Nucleation of superconductivity at a surface in a stepped magnetic field

The linearized Ginzburg–Landau operator H = −∂²/∂x² + (−i∂/∂y − A(x))² + V(x) acts in the continuum half-plane, with ∂ψ/∂x = 0 at x = 0. The field B = A′ is 0 for 0 < x < 0.5, 0 for 0.5 < x < 2 and 1 for x > 2, and A(0) = 0. V is −0.5 for 0 < x < 0.5, and otherwise 0. Enclose E, the bottom of the spectrum.

Bounds are rounded outwards (lower ones down, upper ones up), and the least values of G and the parabolas' minima are rounded down. Gaps come from the printed numbers.

Here A = 0, 0 and x − 2 in turn. For ψ = e^(iky)f(x), the potential for f is (A − k)² + V, with lowest level E(k).

From above, take f = 63 − 4x − 4x² on 0 < x < 3.5, and 0 elsewhere.
x | ∫f² | ∫f′² | ∫Af² | ∫A²f²
0 to 0.5 | 57053/30 | 56/3 | 0 | 0
0.5 to 2 | 39573/10 | 312 | 0 | 0
2 to 3.5 | 8523/10 | 1032 | 2727/8 | 59697/280
The best k is ⟨A⟩ ≈ 0.0508, with energy 0.2030 + 0.0318 − 0.0026 − 0.1417 (the last from V), so E ≤ 0.091.

At k = 0, for any continuous F, expanding ∫(f′ + Ff)² ≥ 0 bounds E(k) by the least of G = F′ − F² + A² + V.
x | F | G | least
0 to 0.25 | 0.52x | 0.02 − 0.2704x² | 0.003
0.25 to 0.5 | −0.02 + 0.6x | 0.0996 + 0.024x − 0.36x² | 0.021
0.5 to 0.75 | 0.22 + 0.12x | 0.0716 − 0.0528x − 0.0144x² | 0.023
0.75 to 1 | 0.22 + 0.12x | 0.0716 − 0.0528x − 0.0144x² | 0.004
1 to 1.25 | 0.18 + 0.16x | 0.1276 − 0.0576x − 0.0256x² | 0.015
1.25 to 1.5 | 0.13 + 0.2x | 0.1831 − 0.052x − 0.04x² | 0.015
1.5 to 1.75 | 0.01 + 0.28x | 0.2799 − 0.0056x − 0.0784x² | 0.030
1.75 to 2 | −0.13 + 0.36x | 0.3431 + 0.0936x − 0.1296x² | 0.011
2 to 2.25 | −0.29 + 0.44x | 4.3559 − 3.7448x + 0.8064x² | 0.012
2.25 to 2.5 | −0.29 + 0.44x | 4.3559 − 3.7448x + 0.8064x² | 0.008
above 2.5 | −1.19 + 0.8x | 3.3839 − 2.096x + 0.36x² | 0.333
The boundary term has the right sign, as F(0) = 0 ≥ 0, so E(0) ≥ 0.003, against an uncertified estimate of 0.047.

Outside −2.5 ≤ k ≤ 2.5, |A − k| ≥ 2.5 for 0 ≤ x ≤ 2. Any zero of A − k then has 2.5 magnetic lengths of uniform field on each side. Cut out with Neumann ends, that oscillator starts above 0.98|B|, and the potential is higher everywhere else, so E(k) ≥ 0.98. In between, E(k) − k² is a minimum of functions linear in k, so it's concave and lies above its chords. Fine step potentials bound E(k) at each node:
k | E(k) ≥ | parabola below E back to the last node (rounded) | its minimum
−2.5 | 6.381 | – | –
−0.4 | 0.232 | k² − 0.0281k + 0.0608 | 0.232 at −0.4
0.1 | 0.048 | k² − 0.0680k + 0.0448 | 0.043 at 0.03
1 | 0.746 | k² − 0.3244k + 0.0704 | 0.044 at 0.16
2.5 | 0.999 | k² − 3.3313k + 3.0773 | 0.302 at 1.67
The weakest stretch, −0.4 to 0.1, gives E ≥ 0.043.

Finite elements at k = 0.042 give E ≤ 0.045562. Adding nodes where the bound is weakest, with each E(k) bounded to five places:
nodes | weakest k | lower | gap/max abs(B) | seconds
2 | 0.54 | −2.9 | 2.9 | 0.4
4 | 0.02 | 0.0419 | 0.0037 | 0.7
7 | 0.04 | 0.04540 | 1.6e-4 | 1
8 | 0.04 | 0.045542 | 2.0e-5 | 1
With 8 nodes, the parabolas stay above the unrounded upper bound outside [0, 0.1], so any minimizing k lies there.

At k = 0.042, ⟨x⟩ ≈ 0.94, ⟨(A − k)²⟩ ≈ 0.0304 and E″ ≈ 1.9, and the regions hold 0.3379, 0.5664 and 0.0957 of the state (uncertified). The band dips at least 0.954 below the bulk Landau level 1.